Lehmann's bounds on two ¹Σ⁺ levels of LiHeH⁴⁺ (line with spacings R and 3R/2, R = 1.25 bohr)

Two electrons move in the continuum around fixed nuclei: H, Li and He lie on a line in that order, with spacings R and 3R/2, where R = 1.25. In atomic units Ĥ = h₁ + h₂ + 1/r₁₂, with h = −∇²/2 − 1/r_H − 3/r_Li − 2/r_He. Energies omit the nuclear repulsion, 3/1.25 + 6/1.875 + 2/3.125 = 6.24. The point group is C∞v, of whose rotations about the z axis only multiples of 45° are used to sort the states. In the sector ¹Σ⁺ (totally symmetric), the levels are E₀ ≤ E₁ ≤ …, with each multiplet counted once. Enclose the lowest few together.

Energy bounds are rounded outwards (lower ones and ρ down, upper ones up), and certified gaps are rounded up. The height above E₀ and its percentage come from the printed bounds.

The states of h below −0.82 are counted by the eigenvalues above 1 of its Birman–Schwinger kernel. Expanding that in 1950 Sturmians, with a bound on the rest, shows that eigenvalue number 32 is at most 0.974, so there are only 31: 11×σ + 6×π + 3×δ + φ. Gaussian orbitals |i⟩ approximate those, and 4×σ + 2×π more allow for correlation. Bounds on their residuals prove h ≥ Σ eᵢ|i⟩⟨i| − 0.82(1 − P), where P projects on all 39. These are the main ones used below, with their radius about the centre of charge, their mean inverse distance from each kind of centre (which shows where they sit) and their e:

orbital | √⟨r²⟩ | ⟨1/r_H⟩ | ⟨1/r_Li⟩ | ⟨1/r_He⟩ | e
1σ | 0.715 | 0.81 | 2.99 | 0.54 | −6.375
2σ | 1.52 | 0.37 | 0.64 | 1.94 | −3.967
3σ | 1.76 | 1.39 | 0.94 | 0.46 | −2.961
4σ | 1.7 | 0.47 | 0.87 | 0.78 | −2.320
5σ | 2.6 | 0.42 | 0.49 | 0.60 | −1.769
6σ | 3.0 | 0.54 | 0.50 | 0.47 | −1.437

Without repulsion a configuration has its bare energy, the sum of its e. A state with an electron outside P is only known to lie above −6.375 − 0.82 = −7.195, a ceiling on every bound from these orbitals. Bazley's projection restores part of the repulsion: by Cauchy–Schwarz, 1/r₁₂ is at least the operator that is (Q r₁₂ Q)⁻¹ on a set Q of configurations and 0 elsewhere, so that replacement lowers every level.

Alone in Q, a configuration is lifted by 1/⟨r₁₂⟩, which is less than its true ⟨1/r₁₂⟩, while the others stay at their bare energies. The lowest few are:

sector | configuration | bare | ⟨r₁₂⟩ | bare + 1/⟨r₁₂⟩ | ⟨1/r₁₂⟩
¹Σ⁺ | (1σ)² | −6.375 − 6.375 = −12.750 | 0.7325 | −11.38 | 1.87
¹Σ⁺ | 1σ 2σ | −6.375 − 3.967 = −10.342 | 1.843 | −9.80 | 0.648
¹Σ⁺ | 1σ 3σ | −6.375 − 2.961 = −9.336 | 1.432 | −8.64 | 0.949
¹Σ⁺ | 1σ 4σ | −6.375 − 2.320 = −8.695 | 1.766 | −8.13 | 0.818
¹Σ⁺ | 1σ 5σ | −6.375 − 1.769 = −8.144 | 2.673 | −7.77 | 0.491
¹Σ⁺ | (2σ)² | −3.967 − 3.967 = −7.934 | 1.144 | −7.06 | 1.22
¹Σ⁺ | 1σ 6σ | −6.375 − 1.437 = −7.812 | 2.744 | −7.45 | 0.496

That projection supplies a ρ ≤ Eₙ. Take the lowest n Ritz functions ψ of K correlated Gaussians, with upper bounds λ and residuals r = (Ĥ − λ)ψ. If their matrix of (Ĥ − x)(Ĥ − ρ) has k negative eigenvalues, then at least k levels lie between x and ρ, so Eₙ₋ₖ > x. That is Lehmann's bound. Even with half its kinetic energy, h is certified to stay above −12. So with T the electrons' kinetic energy and any s > 0, Ĥ + c ≥ (T + s)/2 for c = 24 + s/2. Dividing the product by Ĥ + c gives a weighted bound, in which (ρ + c)μ takes the place of ‖r‖² when x is near λ, for a certified μ ≥ 2⟨r|(T + s)⁻¹|r⟩. For comparison, "one by one" estimates the gap from applying that to single functions from the top down, each taking as its ρ the better of the result for the level above and Bazley's bound on it.

¹Σ⁺ has 15·16/2 (σ⊗σ) + 8·9/2 (π⊗π) + 3·4/2 (δ⊗δ) + 1·2/2 (φ⊗φ) = 163 configurations. With Q made from the lowest orbitals:

orbitals | size of Q | E₀ ≥ | E₁ ≥ | E₂ ≥
1 | 1 | −11.385 | −10.342 | −9.336
2 | 3 | −11.376 | −9.786 | −9.336
3 | 6 | −11.353 | −9.781 | −8.695
5 | 7 | −11.348 | −9.781 | −8.695
8 | 13 | −11.318 | −9.769 | −8.597
12 | 25 | −11.313 | −9.756 | −8.583
18 | 47 | −11.300 | −9.755 | −8.569
31 | 94 | −11.294 | −9.751 | −8.561
35 | 126 | −11.266 | −9.743 | −8.551
39 | 163 | −11.172 | −9.737 | −8.505

Take n = 2, ρ = −8.505, s = 5 and c = 26.5. In brackets is each Ritz value's gap to its weighted lower bound, with both rounded outwards:

K | λ₀ | λ₁ | seconds
8 | −10.950 (1.110) | −9.624 (2.049) | 0.1
16 | −11.022 (0.184) | −9.677 (0.896) | 0.3
32 | −11.032 (0.049) | −9.706 (0.158) | 0.7
64 | −11.0347 (0.0067) | −9.711 (0.022) | 2.4
128 | −11.03504 (0.00059) | −9.7116 (0.0021) | 6.8
256 | −11.035073 (0.000061) | −9.71172 (0.00019) | 26

At K = 256, the certified gaps compare with the estimates from the matrix's diagonal alone:

level | ‖r‖²/(ρ − λ) | unweighted gap | μ(ρ + c)/(ρ − λ) | weighted gap | one by one
E₀ | 0.599/2.530073 ≈ 0.24 | 0.24 | 8.48×10⁻⁶·17.995/2.530073 ≈ 6.0×10⁻⁵ | 0.000061 | 0.00011
E₁ | 0.467/1.20672 ≈ 0.39 | 0.39 | 1.23×10⁻⁵·17.995/1.20672 ≈ 0.00018 | 0.00019 | 0.00018

level | leading configurations (uncertified) | best enclosure | height above E₀
E₀ | (1σ)² 96% | [−11.035134, −11.035073] | —
E₁ | 1σ 2σ 97% | [−9.71191, −9.71172] | [1.323163, 1.323414] (±0.0095%)